9 repelling beads joined by 11 springs

Classical beads a to i move in a plane. Each of the springs ab, af, ag, bc, bd, bi, de, dh, di, ef, eg has the energy r²/2, and each of the 36 pairs of beads adds 1/r², r being their distance. Springs can cross. Enclose the lowest energy E₀.

Bounds are rounded outwards (lower ones down, upper ones up), the best c down, and energies in other dimensions up. Unless stated otherwise, gaps come from the printed bounds, and shares of the gap are rounded so that they add up.

For any w > 0, 1/r² ≥ m(w) − wr²/2 with m = √(2w), and equality at w = 2/r⁴. Giving each pair a weight w leaves Σ m(w) plus a quadratic form in the positions, with the matrix Ω = L − L(w), where L is the springs' graph Laplacian and L(w) that of the weights. So Ω ⪰ 0 proves E₀ ≥ Σ m(w).

Equal weights. The degrees are 3, 4, 1, 4, 3, 2, 2, 1, 2, and det(λ − L) = λ(λ − 2)(λ³ − 9λ² + 21λ − 11)(λ⁴ − 11λ³ + 39λ² − 49λ + 18). Its lowest nonzero root, 0.6314, must cover the eigenvalue 9w of L(w), so w = 0.07015 (rounded down) and E₀ ≥ 13.48.

Paths. There are 11, 16, 9 pairs at graph distances D = 1, 2, 3. Try w = c/D⁴. By Cauchy–Schwarz a pair's r² is at most D times the sum of r² along a shortest path, so it loads each spring there by c/D³, shared equally among such paths. The loads, divided by c, are
ab de: 1 + 5/8 + 4/27 = 1.7731
bd: 1 + 4/8 + 3/27 = 1.6111
bc dh: 1 + 3/8 + 4/27 = 1.5231
af ag ef eg: 1 + 2/8 + (3/2)/27 = 1.3056
bi di: 1 + 2/8 + 1/27 = 1.287
Loads up to 1 keep Ω ⪰ 0, so c ≈ 0.5640. The unrounded c gives m ≈ 1.0620, 0.2655, 0.1180 and E₀ ≥ 16.99. Testing Ω directly allows c = 0.688, for 18.76.

Free weights. E is convex in the Gram matrix of the beads, so its minimum in 8 dimensions is easy to find, and its unrounded distances give the best w, here rounded down.
pairs | D | r | w | m | r in 2D
ab de | 1 | 1.470 | 0.428 | 0.9252 | 1.44
af ag ef eg | 1 | 1.320 | 0.658 | 1.1472 | 1.08–1.70
bc dh | 1 | 1.361 | 0.583 | 1.0798 | 1.36
bd | 1 | 1.427 | 0.482 | 0.9818 | 1.41
bi di | 1 | 1.268 | 0.773 | 1.2434 | 1.26
ac eh | 2 | 2.331 | 0.0677 | 0.3680 | 2.31
ad be | 2 | 2.119 | 0.0992 | 0.4454 | 2.00
ae | 2 | 1.632 | 0.281 | 0.7497 | 1.35
ai ei | 2 | 2.562 | 0.0464 | 0.3046 | 2.58
bf bg df dg | 2 | 2.349 | 0.0657 | 0.3625 | 2.52–2.86
bh cd | 2 | 2.701 | 0.0375 | 0.2739 | 2.72
ci hi | 2 | 2.116 | 0.0997 | 0.4465 | 2.06
fg | 2 | 1.682 | 0.249 | 0.7057 | 1.27
ah ce | 3 | 3.415 | 0.0147 | 0.1715 | 3.27
cf cg fh gh | 3 | 3.381 | 0.0153 | 0.1749 | 3.28–3.97
ch | 3 | 3.815 | 0.00944 | 0.1374 | 3.96
fi gi | 3 | 3.139 | 0.0205 | 0.2025 | 3.63
Ω has the diagonal 0.747, 1.466, 0.157, 1.466, 0.747, 0.253, 0.253, 0.157, 0.121, and exact elimination finds only the positive pivots 0.747, 1.03, 0.02, 0.494, 0.04, 0.002, 0.0007, 0.0005. So E₀ ≥ 20.23. Weights of 14 digits (<0.01 s) give 20.24, and with the best of 150 descents in 2D,
20.24 ≤ E₀ ≤ 21.14.

Relative to the upper bound, the gap is 36% with equal weights, 20% with paths, 11% with the best c and 4.3% with free weights. The relaxed optimum spans 4 dimensions (numerically), with Σx² = 11.5, 9.63, 1.41, 0.488 along its principal axes. The trial has Σx² = 14.5, 10.5. Of the gap, from unrounded values, 13.9% is the quadratic form Ω, and the tangents lose 86.1%, led by the rows of af (54.8%), fg (12.9%) and bf (7.1%). The best energies found in 1D (35.32) and in 3D (20.25) obey the same bound.